Building the Kantorovich potential of three electrons on 6 sites of a face-centred cubic lattice

A finite lattice model has three electrons, at most one per site. With coordinates in units of 1/√2, the sites are A (1,0,0), B (0,1,0), C (2,0,1), D (1,1,1), E (0,2,1), F (1,2,2). The Coulomb pair energy 120/r is rounded to w = 120, 69, 60 at squared distances r² = 1, 3, 4. The mean occupations are ρ = A 0.35, B 0.35, C 0.35, D 0.5, E 0.5, F 0.95. A plan is a mixture of configurations (lists of occupied sites) with these means, and V is the least mean repulsion of any plan. No quantum state with these occupations has less.

The pair energies are
    B   C   D   E   F
A 120 120 120  69  60
B      69 120 120  69
C         120  60  69
D             120 120
E                 120

Given any potential u on the sites, call a configuration's repulsion minus its sum of u its net energy. If c is the lowest of the 20 net energies, averaging gives V ≥ c + Σ u_i ρ_i. Start from the Fermi–Amaldi potential, 2/3 of Σ_{j≠i} w_ij ρ_j, rounded: u = A 157, B 168, C 148, D 200, E 174, F 126. The lowest is BCE, with c = 249 − 168 − 148 − 174 = −241, so V ≥ −241 + 472.25 = 231.25.

If every lowest configuration has at most k electrons in a set S, but ρ(S) > k, raising u on S by δ gains δ(ρ(S) − k), until a fuller configuration ties. Each step scans many sets for an S with a large gain. It lists the configurations that are lowest, then one that ties with them soonest and its present net energy. A site written twice counts double, and is raised by 2δ.
1. S = DEF has ρ = 1.95 but gets 1 from BCE. ADE has 2 there, at 309 − 157 − 200 − 174 = −222, so δ = 19. Now u = (157, 168, 148, 219, 193, 145), c = −260, V ≥ 249.3.
2. S = DF has ρ = 1.45 but gets at most 1 from ADE, BCE, CDE. BDF has 2 there, at 309 − 168 − 219 − 145 = −223, so δ = 37. Now u = (157, 168, 148, 256, 193, 182), c = −297, V ≥ 265.95.
3. S = EF has ρ = 1.45 but gets 1 from ADE, BDF, CDE. AEF has 2 there, at 249 − 157 − 193 − 182 = −283, so δ = 14. Now u = (157, 168, 148, 256, 207, 196), c = −311, V ≥ 272.25.
4. S = CF has ρ = 1.3 but gets at most 1 from ADE, AEF, BDF, CDE. BCF has 2 there, at 207 − 168 − 148 − 196 = −305, so δ = 6. Now u = (157, 168, 154, 256, 207, 202), c = −317, V ≥ 274.05.
5. S = ACDF has ρ = 2.15 but gets 2 from AEF, BCF, BDF, CDE. ADF has 3 there, at 300 − 157 − 256 − 202 = −315, so δ = 2. Now u = (159, 168, 156, 258, 207, 204), c = −321, V ≥ 274.35.
6. S = CDEFF has ρ = 3.25 but gets 3 from ADF, AEF, BCF, BDF, CDE. CEF has 4 there, at 249 − 156 − 207 − 204 = −318, so δ = 3. Now u = (159, 168, 159, 261, 210, 210), c = −330, V ≥ 275.1.

The lowest configurations can now be mixed into ρ, and such a plan attains the bound:
probability | configuration | repulsion | sum of u
0.3 | BDF | 120 + 69 + 120 = 309 | 639
0.25 | CEF | 60 + 69 + 120 = 249 | 579
0.2 | AEF | 69 + 60 + 120 = 249 | 579
0.15 | ADF | 120 + 60 + 120 = 300 | 630
0.05 | BCF | 69 + 69 + 69 = 207 | 537
0.05 | CDE | 120 + 60 + 120 = 300 | 630
Hence V = 0.3·309 + 0.25·249 + 0.2·249 + 0.15·300 + 0.05·207 + 0.05·300 = 275.1, which is 79.16 below the mean field, Σ_{i<j} w_ij ρ_i ρ_j ≈ 354.26. Relative to that 79.16, the gap was 55% initially, 33% after step 1, 3.6% after step 3 and 0.95% after step 5.